Energy bounds for the spin-3/2 XXZ chain with bonds from the substitution A → AB, B → BAA

An infinite chain has spins Sₙ of length 3/2 (ħ = 1). A bond of type A adds SˣₙSˣₙ₊₁ + SʸₙSʸₙ₊₁ + 2 SᶻₙSᶻₙ₊₁ to H, and one of type B adds 0.25 (SˣₙSˣₙ₊₁ + SʸₙSʸₙ₊₁) + 0.5 SᶻₙSᶻₙ₊₁. The letters are those of the infinite word that A → AB, B → BAA generates. Bound the ground-state energy per site, e.

Bounds are rounded outwards (lower ones down, upper ones up). Gaps come from the printed bounds.

The word begins ABBAABAAABABBAAABABABBAA. The letter counts transform by [[1, 2], [1, 1]], with leading eigenvalue 1 + √2, so A and B have frequencies 2 − √2 and −1 + √2. Counting longer words in the substituted ones gives theirs likewise. Share each term equally among the windows of three spins that hold it. H is the sum of the windows' operators, so e is at least the mean of their lowest levels.

bonds | frequency | operator | lowest level
AA | (2 − √2)/2 | 0.5 (Sˣ₁Sˣ₂ + Sʸ₁Sʸ₂) + Sᶻ₁Sᶻ₂ + 0.5 (Sˣ₂Sˣ₃ + Sʸ₂Sʸ₃) + Sᶻ₂Sᶻ₃ | −4.8383
AB | (2 − √2)/2 | 0.5 (Sˣ₁Sˣ₂ + Sʸ₁Sʸ₂) + Sᶻ₁Sᶻ₂ + 0.125 (Sˣ₂Sˣ₃ + Sʸ₂Sʸ₃) + 0.25 Sᶻ₂Sᶻ₃ | −3.0851
BA | (2 − √2)/2 | 0.125 (Sˣ₁Sˣ₂ + Sʸ₁Sʸ₂) + 0.25 Sᶻ₁Sᶻ₂ + 0.5 (Sˣ₂Sˣ₃ + Sʸ₂Sʸ₃) + Sᶻ₂Sᶻ₃ | −3.0851
BB | (−4 + 3√2)/2 | 0.125 (Sˣ₁Sˣ₂ + Sʸ₁Sʸ₂) + 0.25 Sᶻ₁Sᶻ₂ + 0.125 (Sˣ₂Sˣ₃ + Sʸ₂Sʸ₃) + 0.25 Sᶻ₂Sᶻ₃ | −1.2096

So e ≥ −3.3711.

On four spins equal shares give −3.3508. Shares may depend on the word, if they still add up along the chain. These optimized and rounded ones do better:

bonds | frequency | operator | lowest level
AAA | (−4 + 3√2)/2 | 0.35 (Sˣ₁Sˣ₂ + Sʸ₁Sʸ₂) + 0.15 Sᶻ₁Sᶻ₂ + 0.3 (Sˣ₂Sˣ₃ + Sʸ₂Sʸ₃) + 1.7 Sᶻ₂Sᶻ₃ + 0.35 (Sˣ₃Sˣ₄ + Sʸ₃Sʸ₄) + 0.15 Sᶻ₃Sᶻ₄ | −4.7598
AAB | 3 − 2√2 | 0.35 (Sˣ₁Sˣ₂ + Sʸ₁Sʸ₂) + 0.15 Sᶻ₁Sᶻ₂ + 0.55 (Sˣ₂Sˣ₃ + Sʸ₂Sʸ₃) + 1.8 Sᶻ₂Sᶻ₃ + 0.1 (Sˣ₃Sˣ₄ + Sʸ₃Sʸ₄) + 0.05 Sᶻ₃Sᶻ₄ | −4.7927
ABA | 3 − 2√2 | 0.1 (Sˣ₁Sˣ₂ + Sʸ₁Sʸ₂) + 0.05 Sᶻ₁Sᶻ₂ + 0.05 (Sˣ₂Sˣ₃ + Sʸ₂Sʸ₃) + 0.4 Sᶻ₂Sᶻ₃ + 0.1 (Sˣ₃Sˣ₄ + Sʸ₃Sʸ₄) + 0.05 Sᶻ₃Sᶻ₄ | −1.1984
ABB | (−4 + 3√2)/2 | 0.1 (Sˣ₁Sˣ₂ + Sʸ₁Sʸ₂) + 0.05 Sᶻ₁Sᶻ₂ + 0.1 (Sˣ₂Sˣ₃ + Sʸ₂Sʸ₃) + 0.45 Sᶻ₂Sᶻ₃ + 0.05 (Sˣ₃Sˣ₄ + Sʸ₃Sʸ₄) | −1.1922
BAA | 3 − 2√2 | 0.1 (Sˣ₁Sˣ₂ + Sʸ₁Sʸ₂) + 0.05 Sᶻ₁Sᶻ₂ + 0.55 (Sˣ₂Sˣ₃ + Sʸ₂Sʸ₃) + 1.8 Sᶻ₂Sᶻ₃ + 0.35 (Sˣ₃Sˣ₄ + Sʸ₃Sʸ₄) + 0.15 Sᶻ₃Sᶻ₄ | −4.7927
BAB | (−4 + 3√2)/2 | 0.1 (Sˣ₁Sˣ₂ + Sʸ₁Sʸ₂) + 0.05 Sᶻ₁Sᶻ₂ + 0.8 (Sˣ₂Sˣ₃ + Sʸ₂Sʸ₃) + 1.9 Sᶻ₂Sᶻ₃ + 0.1 (Sˣ₃Sˣ₄ + Sʸ₃Sʸ₄) + 0.05 Sᶻ₃Sᶻ₄ | −4.9347
BBA | (−4 + 3√2)/2 | 0.05 (Sˣ₁Sˣ₂ + Sʸ₁Sʸ₂) + 0.1 (Sˣ₂Sˣ₃ + Sʸ₂Sʸ₃) + 0.45 Sᶻ₂Sᶻ₃ + 0.1 (Sˣ₃Sˣ₄ + Sʸ₃Sʸ₄) + 0.05 Sᶻ₃Sᶻ₄ | −1.1922

So e ≥ −3.3157.

From above, cut the chain into blocks in symmetrized ground states, so that cut bonds average to zero. For example, open blocks have ground energies −5.303 for A, −1.326 for B, −14.419 for AAA, −10.805 for AAB, −11.213 for ABA, −7.383 for ABB and −7.253 for BAB. Optimized cuts give e ≤ −2.263 for blocks of up to 2 spins, −2.991 for 4, −3.086 for 6 and −3.149 for 8. With up to six, the main blocks are AAABA (30% of the spins), BAAA (15%) and BAAAB (12%). After 8 substitutions A and B become blocks of 985 and 1393 spins that tile the chain with the frequencies of A and B. On them, matrix-product states of bond dimension 16 have energies of at most −3243.64 and −4592.37, so the mean energy over the mean length gives e ≤ −3.2948.

In the optimized lower bounds below, each window may pass to the next any operator on their common spins, which can beat the shares printed above. A gap is the distance to −3.2948, as a fraction of |e| ≈ 3.2948.

spins | words | equal shares | gap | optimized | gap | time
3 | 4 | −3.3711 | 2.3% | −3.323 | 0.86% | 0.7 s
4 | 7 | −3.3508 | 1.7% | −3.3048 | 0.30% | 6 s

Hence −3.3048 ≤ e ≤ −3.2948. The lower bound comes from the optimized windows of four spins in this table, by a separate certificate that is not printed.